A particle in a floor plan of nine rectangles

· · A · ·
· B C D E
· F · G ·
H I · · ·

The columns are 3, 2, 4, 3 and 4 wide, and the rows, from the top, 3, 2, 1 and 2 high. Bound the lowest eigenvalue λ of the continuum −∇² in the lettered region, with ψ = 0 on its walls. Where is the coarse lower bound's slack?

Bounds are rounded outwards (lower ones down, upper ones up). Gaps come from the printed bounds.

Enlarging the region lowers λ, so the enclosing 16×8 box gives λ ≥ π²(1/256 + 1/64) ≥ 0.1927. Rounding it into a disc of the same area 53 also lowers it (Faber–Krahn), so λ ≥ 2.4048²π/53 ≥ 0.3427. Along a wall-to-wall chord of length ℓ, the kinetic energy is at least π²/ℓ² per unit probability. Summed over the axis-parallel chords through a point, 1/ℓ² is 1/169 + 1/25 = 194/4225 in B and C; 1/25 + 1/25 = 2/25 in I; 1/25 + 1/16 = 41/400 in A; 1/169 + 1/9 = 178/1521 in D; 1/9 + 1/9 = 2/9 in G; 1/169 + 1/4 = 173/676 in E; and no less in F and H. So λ ≥ 194π²/4225 ≥ 0.4531.

The inscribed 4×5 rectangle AC gives λ ≤ 41π²/400 ≤ 1.012. A better trial state mixes the normalized ground states of two rectangles, each extended by zero: u₁ on AC (4×5, level 1.012) and u₂ on BCDE (13×2, level 2.526). Where they overlap, (∫uᵢuⱼ, ∫∇uᵢ·∇uⱼ) is (0.259, 0.118) for u₁u₂. These are rounded to the safe side, and ψ = 10u₁ + u₂ has ∫ψ² ≥ 106.18 and ∫|∇ψ|² ≤ 106.086, so λ ≤ 0.9992.

Hersch's method gives each shared edge its own number p, and adds p∫ψ² over that edge to the energy on one side and −p∫ψ² on the other, which changes nothing in total. Each rectangle then separates into intervals with these Robin coefficients at their ends (∞ at walls), and λ is at least the lowest rectangle's level. The table gives each interval's two coefficients and its ground state, with rounded constants and coordinates measured within the rectangle, and adds up the exact levels, each rounded down.

rectangle | x ends: ground state | y ends: ground state | level ≥
A | (∞, ∞): sin(πx/4) | (−0.02, ∞): sin(0.511(3−y)) | 0.616 + 0.260 = 0.876
B | (∞, −0.8): sinh(0.713x) | (1.21, ∞): sin(1.18(2−y)) | −0.508 + 1.400 = 0.892
C | (0.8, 0.68): sin(0.491x + 0.55) | (∞, 0.02): sin(0.798y) | 0.241 + 0.636 = 0.877
D | (−0.68, 1.26): sinh(0.673(3−x) + 0.60) | (1.07, ∞): sin(1.16(2−y)) | −0.453 + 1.341 = 0.888
E | (−1.26, ∞): sinh(1.26(4−x)) | (∞, ∞): sin(πy/2) | −1.588 + 2.467 = 0.879
F | (∞, ∞): sin(πx/2) | (0.81, −1.21): cosh(1.25y + 0.77) | 2.467 − 1.571 = 0.896
G | (∞, ∞): sin(πx/3) | (∞, −1.07): sinh(0.461y) | 1.096 − 0.213 = 0.883
H | (∞, −1.26): sinh(1.26x) | (∞, ∞): sin(πy/2) | −1.585 + 2.467 = 0.882
I | (1.26, ∞): sin(1.19(2−x)) | (∞, −0.81): sinh(0.726y) | 1.420 − 0.527 = 0.893

Hence λ ≥ 0.876, set by A. Subdividing tightens this. Each row below uses the optimal p on its grid for the lower bound, and Rayleigh–Ritz with piecewise biquadratic functions for the upper one. Graded parts grow as 1:3:5:… from both ends.

parts per side | numbers p | functions | lower | upper | gap/upper | time
1 | 8 | 17 | 0.878 | 0.964 | 8.9% | 6 ms
2 equal | 52 | 105 | 0.900 | 0.953 | 5.6% | 10 ms
4 equal | 248 | 497 | 0.922 | 0.946 | 2.5% | 30 ms
8 equal | 1072 | 2145 | 0.933 | 0.944 | 1.2% | 80 ms
8 graded | 1072 | 2145 | 0.9383 | 0.9429 | 0.49% | 90 ms
16 graded | 4448 | 8897 | 0.9413 | 0.9427 | 0.15% | 0.4 s

The certificate's 0.876 closes 86% of the gap between the chords' 0.4531 and the upper bound 0.9427.

With undivided rectangles, the best p makes all 9 levels equal, and their Lagrange multipliers act as probabilities. On the best trial state the 9 inequalities have a total slack of 0.9427 − 0.878 ≈ 0.065. The shares, uncertified, are:

rectangle | multiplier | trial probability | slack
A | 55.7% | 61.4% | 8.7%
C | 38.5% | 36.9% | 71.2%
D | 3.1% | 0.9% | 10.3%
B | 1.9% | 0.7% | 8.8%
G | 0.4% | 0.1% | 0.6%
the other four together | 0.4% | <0.1% | 0.4%